Bound states of a network with seven attractive vertices and two leads

The wires are CF, DG of length 1; AB, AK, BC, BE, IK of length 2; BD, EH, FI, HJ of length 3. Half-infinite leads start at B and E. A continuous ψ has the energy ∫ψ′² + Σαψ(vertex)², with α = −3/2 at A, C and I; α = −1 at F and K; α = −1/2 at D and H; α = 0 at B, E, G and J. Count the levels λ = −κ² below the continuum, and bound them.

Bounds on λ and κ are rounded outwards (lower ones down, upper ones up), and for the supersolution κ coth κℓ is rounded down and κ/sinh κℓ up. Percentages and factors come from the printed bounds, and are rounded up.

For given vertex values, named after the vertices, the least energy is approached with ψ linear on the wires and nearly constant on the leads:

−A²/2 + 11B²/6 + 5D²/6 + 5E²/6 + F²/3 + G² + H²/6 − 2I²/3 + J²/3 − AB − AK − BC − 2BD/3 − BE − 2CF − 2DG − 2EH/3 − 2FI/3 − 2HJ/3 − IK
= (G − D)² − (1/6)(D + 2B)² + (1/3)(J − H)² − (1/6)(H + 2E)² + (3/2)(E − B/3)² − (1/2)(A + B + K)² + (17/6)(B − 3C/17 + 3K/17)² − (3/34)(C + 34F/3 − K)² + (35/3)(F − I/35 − 3K/35)² − (71/105)(I + 111K/142)² + (235/284)K².

With five negative squares, there are exactly five negative levels.

Cutting every wire at its midpoint lowers all levels, and forcing ψ = 0 at a vertex's neighbours raises the lowest. Either way, each attractive vertex is left at the centre of a star, whose κ solves one equation.

vertex | cut star | pinned star
A | κ[2 tanh(κ)] = 3/2, κ ≤ 0.991 | κ[2 coth(2κ)] = 3/2, κ ≥ 0.643
C | κ[tanh(κ/2) + tanh(κ)] = 3/2, κ ≤ 1.133 | unbound: Σ1/ℓ = 3/2 ≥ 3/2
D | κ[tanh(κ/2) + tanh(3κ/2)] = 1/2, κ ≤ 0.538 | unbound: Σ1/ℓ = 4/3 ≥ 1/2
F | κ[tanh(κ/2) + tanh(3κ/2)] = 1, κ ≤ 0.816 | unbound: Σ1/ℓ = 4/3 ≥ 1
H | κ[2 tanh(3κ/2)] = 1/2, κ ≤ 0.436 | unbound: Σ1/ℓ = 2/3 ≥ 1/2
I | κ[tanh(κ) + tanh(3κ/2)] = 3/2, κ ≤ 0.93 | κ[coth(2κ) + coth(3κ)] = 3/2, κ ≥ 0.692
K | κ[2 tanh(κ)] = 1, κ ≤ 0.772 | unbound: Σ1/ℓ = 1 ≥ 1

So −1.29 ≤ λ₁ ≤ −0.478.

For given vertex values, the least energy plus κ²∫ψ² is a quadratic form. Its matrix Q has the diagonal α + κ×(leads) + Σκ coth κℓ and the off-diagonals −κ/sinh κℓ. At κ = 0.91, (κ coth κℓ, κ/sinh κℓ) is (1.261, 0.875) for ℓ = 1; (0.959, 0.303) for ℓ = 2; (0.917, 0.120) for ℓ = 3. Rounded down and applied to (13, 5, 52, 1, 1, 41, 1, 1, 23, 1, 12), Q gives

A: 0.418×13 − 0.303×(5 + 12) = 0.283
B: 4.704×5 − 0.303×(13 + 52 + 1) − 0.120×1 = 3.402
C: 0.720×52 − 0.303×5 − 0.875×41 = 0.05
D: 1.678×1 − 0.120×5 − 0.875×1 = 0.203
E: 2.786×1 − 0.303×5 − 0.120×1 = 1.151
F: 1.178×41 − 0.875×52 − 0.120×23 = 0.038
G: 1.261×1 − 0.875×1 = 0.386
H: 1.334×1 − 0.120×(1 + 1) = 1.094
I: 0.376×23 − 0.120×41 − 0.303×12 = 0.092
J: 0.917×1 − 0.120×1 = 0.797
K: 0.918×12 − 0.303×(13 + 23) = 0.108

Such a positive vector with no negative row (a supersolution) makes Q positive semidefinite, so λ₁ ≥ −0.8281. In general Q has one negative pivot for each level below −κ². Take the pivots from A to K.

At κ = 0.907 they are 0.413, 4.47, 0.696, 1.67, 2.76, 0.075, 0.802, 1.32, 0.180, 0.904, 0.050, and at 0.906 the negative one is K's −0.020, so −0.8227 ≤ λ₁ ≤ −0.8208.
At κ = 0.824 they are 0.275, 3.93, 0.576, 1.55, 2.52, −0.339, 0.699, 1.16, 0.281, 0.819, 0.0090, and at 0.823 the negative ones are F's −0.34 and K's −0.00013, so −0.6790 ≤ λ₂ ≤ −0.6773.
At κ = 0.682 they are 0.055, 1.18, 0.310, 1.32, 2.00, −2.01, 0.506, 0.895, −0.0017, 0.669, 2.48, and at 0.681 the negative ones are F's −2.1, I's −0.0042 and K's −5.1, so −0.4652 ≤ λ₃ ≤ −0.4637.
At κ = 0.321 they are −0.366, 3.05, 0.029, 0.872, 1.05, −41.6, 0.0029, 0.259, −0.583, 0.120, 0.160, and at 0.32 the negative ones are A's −0.37, F's −43, I's −0.68 and K's −1.2, so −0.10305 ≤ λ₄ ≤ −0.10240.
At κ = 0.266 they are −0.407, 2.87, −0.0097, 1.15, 1.67, 53.3, −0.071, 0.226, −0.550, 0.0015, 0.950, and at 0.265 the negative ones are A's −0.41, C's −0.010, G's −0.073, I's −0.55 and J's −0.0018, so −0.07076 ≤ λ₅ ≤ −0.07022.

Against those upper bounds, κ² of the deepest cut stars overstates the binding energies by at most 57%, 45%, 87%, a factor of 6.6 and a factor of 8.5, and the supersolution, with κ set just above the numerical ground state's, overstates the first by at most 0.89%.